Necessary and sufficient conditions for the finite-range well (1 − 3r)² to bind

In the continuum in three dimensions, H = −∇² − g v(r) (ħ = 1, mass ½), with v(r) = (1 − 3r)² for r < 1 and v = 0 beyond. For angular momenta ℓ = 0, 1, 3, 4, 5, 7 and 12, bound the coupling at which the first bound state appears.

Bounds and their coefficients are rounded outwards (lower bounds down, sufficient couplings up). The table of lower bounds and the errors come from the printed numbers.

With t = ln r and λ = ℓ + ½, a sector binds exactly when some w(t), which stands for √r times the radial function, has ∫(w′² + λ²w²) dt < g∫q w² dt, where q = r²v. Hölder's inequality and the sharp Sobolev inequality on the line then require g^p I(p) ≥ C(2λ)^(2p−1), with I(p) = ∫q^p dt and C = p^p Γ(p)²/((p − 1)^(p−1) Γ(2p)) (Glaser–Martin–Grosse–Thirring). p = 1 is Bargmann's condition.

I(1) = ∫₀¹ [r − 6r² + 9r³] dr = 1/2 − 2 + 9/4 = 3/4 = 0.75, so g ≥ 8λ/3
I(2) = ∫₀¹ [r³ − 12r⁴ + 54r⁵ − 108r⁶ + 81r⁷] dr = 1/4 − 12/5 + 9 − 108/7 + 81/8 = 433/280 ≈ 1.54643, so g ≥ 1.8570λ^(3/2)
I(3) = ∫₀¹ [r⁵ − 18r⁶ + 135r⁷ − 540r⁸ + 1215r⁹ − 1458r¹⁰ + 729r¹¹] dr = 1/6 − 18/7 + 135/8 − 60 + 243/2 − 1458/11 + 243/4 = 7715/1848 ≈ 4.17478, so g ≥ 1.1992λ^(5/3)
I(4) = ∫₀¹ [r⁷ − 24r⁸ + 252r⁹ − 1512r¹⁰ + 5670r¹¹ − 13608r¹² + 20412r¹³ − 17496r¹⁴ + 6561r¹⁵] dr = 1/8 − 8/3 + 126/5 − 1512/11 + 945/2 − 13608/13 + 1458 − 5832/5 + 6561/16 = 432331/34320 ≈ 12.5971, so g ≥ 0.91079λ^(7/4)
I(6) = ∫₀¹ [r¹¹ − 36r¹² + 594r¹³ − 5940r¹⁴ + 40095r¹⁵ − 192456r¹⁶ + 673596r¹⁷ − 1732104r¹⁸ + 3247695r¹⁹ − 4330260r²⁰ + 3897234r²¹ − 2125764r²² + 531441r²³] dr ≈ 135.117, so g ≥ 0.65863λ^(11/6)
p → ∞ is Hardy's bound. q peaks at r = 1, and q ≤ 4 gives g ≥ λ²/4.

The resulting lower bounds on g are:
ℓ | p = 1 | 2 | 3 | 4 | 6 | ∞
0 | 1.33 | 0.656 | 0.377 | 0.270 | 0.184 | 0.0625
1 | 4.00 | 3.41 | 2.35 | 1.85 | 1.38 | 0.562
3 | 9.33 | 12.1 | 9.67 | 8.15 | 6.54 | 3.06
4 | 12.0 | 17.7 | 14.7 | 12.6 | 10.3 | 5.06
5 | 14.6 | 23.9 | 20.5 | 17.9 | 14.9 | 7.56
7 | 20.0 | 38.1 | 34.4 | 30.9 | 26.4 | 14.0
12 | 33.3 | 82.0 | 80.7 | 75.6 | 67.5 | 39.0

Martin's s-wave condition is g² ∫v dr ∫r²v dr ≥ 1. Here ∫v dr = 1 − 3 + 3 = 1 and ∫r²v dr = 1/3 − 3/2 + 9/5 = 19/30 ≈ 0.633333, so g ≥ 1.25.

Any trial w gives a sufficient coupling, the left side's integral over the right's. Calogero's has a kink at r = R, and the Sobolev optimizers are smooth.
ℓ = 0: √min(r/R, R/r) with R = 0.89 gives 1/0.66648, or 1.501. √sech(ln(r/0.85)) gives (3π/8)/0.735181, or 1.61.
ℓ = 1: min(r/R, R/r)^(3/2) with R = 0.9 gives 3/0.55281, or 5.43. √sech(3 ln(r/0.86)) gives (9π/8)/0.683098, or 5.18.
ℓ = 3: min(r/R, R/r)^(7/2) with R = 0.92 gives 7/0.41506, or 16.9. √sech(7 ln(r/0.89)) gives (21π/8)/0.566368, or 14.57.
ℓ = 4: min(r/R, R/r)^(9/2) with R = 0.93 gives 9/0.36935, or 24.4. √sech(9 ln(r/0.9)) gives (27π/8)/0.517520, or 20.49.
ℓ = 5: min(r/R, R/r)^(11/2) with R = 0.93 gives 11/0.33411, or 33.0. √sech(11 ln(r/0.91)) gives (33π/8)/0.475589, or 27.25.
ℓ = 7: min(r/R, R/r)^(15/2) with R = 0.94 gives 15/0.28023, or 53.6. sech(15 ln(r/0.91)/2) gives 20/0.471329, or 42.44.
ℓ = 12: min(r/R, R/r)^(25/2) with R = 0.95 gives 25/0.20167, or 124.0. sech(25 ln(r/0.93)/2) gives (100/3)/0.359389, or 92.8.

A validated node count gives the true thresholds, and relative errors are measured from the middle of its interval. The table has them for the better upper bound and for the best finite p above. Its last columns share out the latter's loss, unless that is negligible, between the two inequalities, in the true state (uncertified).
ℓ | between | upper bound's error | p | its error | Hölder's share | Sobolev's
0 | 1.4543 and 1.4544 | 3.2% | 1 | 8.6% | 65% | 35%
1 | 4.997 and 4.998 | 3.7% | 1 | 20% | 64% | 36%
3 | 14.420 and 14.421 | 1.0% | 2 | 16% | 84% | 16%
4 | 20.231 and 20.232 | 1.3% | 2 | 13% | 86% | 14%
5 | 26.743 and 26.744 | 1.9% | 2 | 11% | 87% | 13%
7 | 41.802 and 41.803 | 1.5% | 2 | 8.9% | 88% | 12%
12 | 90.78 and 90.79 | 2.2% | 2 | 9.7% | 83% | 17%